Is there a bond in the 5gσ state of BLi⁷⁺?

An electron in ℝ³ has H = −½Δ − 5/r_A − 3/r_B in atomic units, with A and B fixed R apart. In ξ = (r_A+r_B)/R and η = (r_B−r_A)/R, the level that becomes 5g in the united atom, 5gσ, has axial angular momentum m = 0, no node in ξ and 4 nodes in η. With its energy E(R), does W = E + 15/R have a well, or dip under its limit at infinite R?

Bounds are rounded outwards (lower ones down, upper ones up), with distances after "good to" rounded up. The percentage and the limit on t come from the printed numbers, and are rounded down.

1sσ, 2pσ, 3dσ, 4fσ and 5gσ never cross, so at large R they end at −25/2 (n = 1 on A), −9/2 (n = 1 on B), −25/8 (n = 2 on A), −25/18 (n = 3 on A) and −9/8 (n = 2 on B), 5gσ with parabolic numbers n₁ = 0, n₂ = 1. There W ≈ −9/8 + 10/R − 5/R² − 10/(3R³) (uncertified), which repels at long range through the charges 5 and 2 of the fragments.

With E = −2p²/R², 2r_Ar_B(H−E) is the sum of X = −∂(ξ²−1)∂ + p²(ξ²−1) − 8Rξ on ξ > 1 and Y = −∂(1−η²)∂ + p²(1−η²) − 2Rη on |η| < 1. X's lowest eigenvalue α and Y's fifth β grow with p and cancel at the level, so 5gσ lies above a trial energy exactly when α + β > 0 there. On Laguerre and Legendre series, X and Y are diagonal plus a sum of squares. Dropping the squares beyond a cut gives exact floors under α and β, and zeroing the coefficients beyond it gives ceilings. At R = 8.5, cuts at N Laguerre and L Legendre terms give:
N | L | W ≥ | W ≤ | above −9/8?
2 | 6 | −2.00 | 0.29 | undecided
2 | 8 | −0.19 | 0.05 | yes
2 | 10 | −0.05 | −0.02 | yes
3 | 12 | −0.03 | −0.02 | yes

By the virial theorem the product RE falls as R grows, with slope −⟨−½Δ⟩. So a floor under E at R keeps W ≥ −9/8 inwards as far as (RE + 15)/(−9/8). From R = 60:
E(60) ≥ −1.21, so RW ≥ 60×(−1.21) + 15 = −57.6, good to 51.2.
E(51.2) ≥ −1.23, so RW ≥ 51.2×(−1.23) + 15 = −47.976, good to 42.7.
E(42.7) ≥ −1.25, so RW ≥ 42.7×(−1.25) + 15 = −38.375, good to 34.2.
E(34.2) ≥ −1.28, so RW ≥ 34.2×(−1.28) + 15 = −28.776, good to 25.6.
E(25.6) ≥ −1.33, so RW ≥ 25.6×(−1.33) + 15 = −19.048, good to 17.
E(17) ≥ −1.44, so RW ≥ 17×(−1.44) + 15 = −9.48, good to 8.5.
E(8.5) ≥ −1.8, so RW ≥ 8.5×(−1.8) + 15 = −0.3, good to 0.3.
E(0.3) ≥ −1.29, so RW ≥ 0.3×(−1.29) + 15 = 14.613, which isn't negative.
These 8 steps (70 ms) prove W ≥ −9/8 for all R ≤ 60. They exclude neither a well above −9/8 nor one beyond 60. The 10/R alone would allow steps of 10/(9/8) ≈ 8.89; the first is 8.8, and the shortest but the last 8.2.

At R = 8.5, E ≤ −1.792 lies at least 0.667 under −9/8, which is at least 37.7% of the repulsion 15/8.5. Multiplying both charges by t and dividing R by t multiplies E by t² and the repulsion by t³, so 5gσ would dip under its limit for t < 0.377.